Sharing the field among bonds: the XYZ model in a field on an infinite sawtooth chain

Each site has a spin ½ with Pauli matrices X, Y, Z, and a string is a product of these. H is the sum of h over all shifts of the site numbers by multiples of 2. Enclose the ground-state energy per cell, e₀, for
  (a) h = −3X₁X₂ − Y₁Y₂ − 2X₁X₃ − Y₁Y₃ + 2Z₁Z₃ − 5X₂X₃ − Y₂Y₃ − 8Z₁ − 8Z₂
  (b) h = −4X₁X₂ − Y₁Y₂ − 7X₁X₃ − Y₁Y₃ + Z₁Z₃ − 8X₂X₃ − 2Y₂Y₃ − 14Z₁ − 6Z₂
  (c) h = −4X₁X₂ − Y₁Y₂ − Z₁Z₂ − 3X₁X₃ + Y₁Y₃ + Z₁Z₃ − 5X₂X₃ + Y₂Y₃ − Z₂Z₃ − Z₁ − 8Z₂
  (d) h = −3X₁X₂ − 2Y₁Y₂ + Z₁Z₂ − 2X₁X₃ − 2Y₁Y₃ − 3X₂X₃ + Y₂Y₃ + Z₂Z₃ − 8Z₁ − 6Z₂

Bounds are rounded outwards (lower ones down, upper ones up). Percentages come from the rounded numbers as printed.

(a) Giving each term its own lowest eigenvalue, e₀ ≥ −31. On one bond, ZZ = q = ±1 is conserved, so YY = −qXX and the second Z is q times the first. That leaves two anticommuting strings, so xXX + yYY + zZZ with fields −b and −b′ has the lowest level qz − √((x − qy)² + (b + qb′)²), listed below for q = 1 and then −1. Each site's field may be divided among its bonds so as to raise the total. Split h, up to shifts, into the left sides of
  −3X₁X₂ − Y₁Y₂ − Z₁ − 3Z₂ ≥ min(−√(2² + 4²), −√(4² + 2²)) = −2√5
  −2X₁X₃ − Y₁Y₃ + 2Z₁Z₃ − 3Z₁ − 3Z₃ ≥ min(2 − √(1² + 6²), −2 − √(3² + 0²)) = −5
  −5X₂X₃ − Y₂Y₃ − 5Z₂ − Z₃ ≥ min(−√(4² + 6²), −√(6² + 4²)) = −2√13
So e₀ ≥ −5 − 2√5 − 2√13 ≥ −16.6833.

For an upper bound, take these blocks side by side (unnormalized, with Z = 1 on ↑), repeated every two sites:
  2|↑⟩ + |↓⟩ on site 1, with ⟨X₁⟩ = 4/5, ⟨Y₁⟩ = 0, ⟨Z₁⟩ = 3/5
  3|↑⟩ + |↓⟩ on site 2, with ⟨X₂⟩ = 3/5, ⟨Y₂⟩ = 0, ⟨Z₂⟩ = 4/5
A term's mean is the product of its parts' means in the blocks. This gives ⟨h⟩ = −3·(4/5)·(3/5) − 2·(4/5)·(4/5) + 2·(3/5)·(3/5) − 5·(3/5)·(4/5) − 8·(3/5) − 8·(4/5) = −78/5 = −15.6.

Hence −16.6833 ≤ e₀ ≤ −15.6, a gap of 6.9% of the trial energy's depth below the spectrum's mean (at 0). A ring of 12 sites gives −15.751 (uncertified).

(b) Term by term, e₀ ≥ −44. Split h, up to shifts, into the left sides of
  −4X₁X₂ − Y₁Y₂ − 2Z₁ − 2Z₂ ≥ min(−√(3² + 4²), −√(5² + 0²)) = −5
  −7X₁X₃ − Y₁Y₃ + Z₁Z₃ − 4Z₁ − 4Z₃ ≥ min(1 − √(6² + 8²), −1 − √(8² + 0²)) = −9
  −8X₂X₃ − 2Y₂Y₃ − 4Z₂ − 4Z₃ ≥ min(−√(6² + 8²), −√(10² + 0²)) = −10
So e₀ ≥ −24.

Both values of q tie on every bond, as these fields are tuned to make a product state exact. With ⟨Z⟩ = 1/2 and ⟨X⟩ = √3/2 on every site, ⟨h⟩ = −19·(3/4) + 1/4 − 20·(1/2) = −24. The bounds meet, so e₀ = −24.

(c) Term by term, e₀ ≥ −27. Split h, up to shifts, into the left sides of
  −4X₁X₂ − Y₁Y₂ − Z₁Z₂ − 2Z₂ ≥ min(−1 − √(3² + 2²), 1 − √(5² + 2²)) = −1 − √13
  −3X₁X₃ + Y₁Y₃ + Z₁Z₃ − (3/2)Z₁ − (3/2)Z₃ ≥ min(1 − √(4² + 3²), −1 − √(2² + 0²)) = −4
  −5X₂X₃ + Y₂Y₃ − Z₂Z₃ − 6Z₂ + 2Z₃ ≥ min(−1 − √(6² + 4²), 1 − √(4² + 8²)) = −1 − 2√13
So e₀ ≥ −6 − 3√13 ≥ −16.8167.

For an upper bound, take the state, repeated every two sites:
  5|↑↑⟩ + 4|↑↓⟩ + 2|↓↑⟩ + 2|↓↓⟩ on sites 2 and 3, with ⟨X₂⟩ = ⟨X₂X₃⟩ = 36/49, ⟨Y₂⟩ = ⟨Y₃⟩ = 0, ⟨Z₂⟩ = 33/49, ⟨X₃⟩ = 48/49, ⟨Z₃⟩ = ⟨Z₂Z₃⟩ = 9/49, ⟨Y₂Y₃⟩ = −4/49
This gives ⟨h⟩ = −4·(48/49)·(36/49) − (9/49)·(33/49) − 3·(48/49)·(48/49) + (9/49)·(9/49) − 5·(36/49) − 4/49 − 9/49 − 9/49 − 8·(33/49) ≤ −15.3577.

Hence −16.8167 ≤ e₀ ≤ −15.3577, a gap of 9.5% of the trial energy's depth below the spectrum's mean (at 0). A ring of 12 sites gives −15.398.

(d) Term by term, e₀ ≥ −29. Split h, up to shifts, into the left sides of
  −3X₁X₂ − 2Y₁Y₂ + Z₁Z₂ − (7/2)Z₁ − (7/2)Z₂ ≥ min(1 − √(1² + 7²), −1 − √(5² + 0²)) = 1 − 5√2
  −2X₁X₃ − 2Y₁Y₃ − 2Z₁ − 2Z₃ ≥ min(−√(0² + 4²), −√(4² + 0²)) = −4
  −3X₂X₃ + Y₂Y₃ + Z₂Z₃ − (5/2)Z₂ − (1/2)Z₃ ≥ min(1 − √(4² + 3²), −1 − √(2² + 2²)) = −4
So e₀ ≥ −7 − 5√2 ≥ −14.0711.

For an upper bound, take the state, repeated every two sites:
  5|↑↑⟩ + 2|↑↓⟩ + 2|↓↑⟩ + |↓↓⟩ on sites 2 and 3, with ⟨X₂⟩ = ⟨Z₂⟩ = ⟨X₃⟩ = ⟨Z₃⟩ = 12/17, ⟨Y₂⟩ = ⟨Y₃⟩ = 0, ⟨X₂X₃⟩ = ⟨Z₂Z₃⟩ = 9/17, ⟨Y₂Y₃⟩ = −1/17
This gives ⟨h⟩ = −3·(12/17)·(12/17) + (12/17)·(12/17) − 2·(12/17)·(12/17) − 3·(9/17) − 1/17 + 9/17 − 8·(12/17) − 6·(12/17) = −3755/289 ≤ −12.9930.

Hence −14.0711 ≤ e₀ ≤ −12.9930, a gap of 8.3% of the trial energy's depth below the spectrum's mean (at 0). A ring of 12 sites gives −13.112.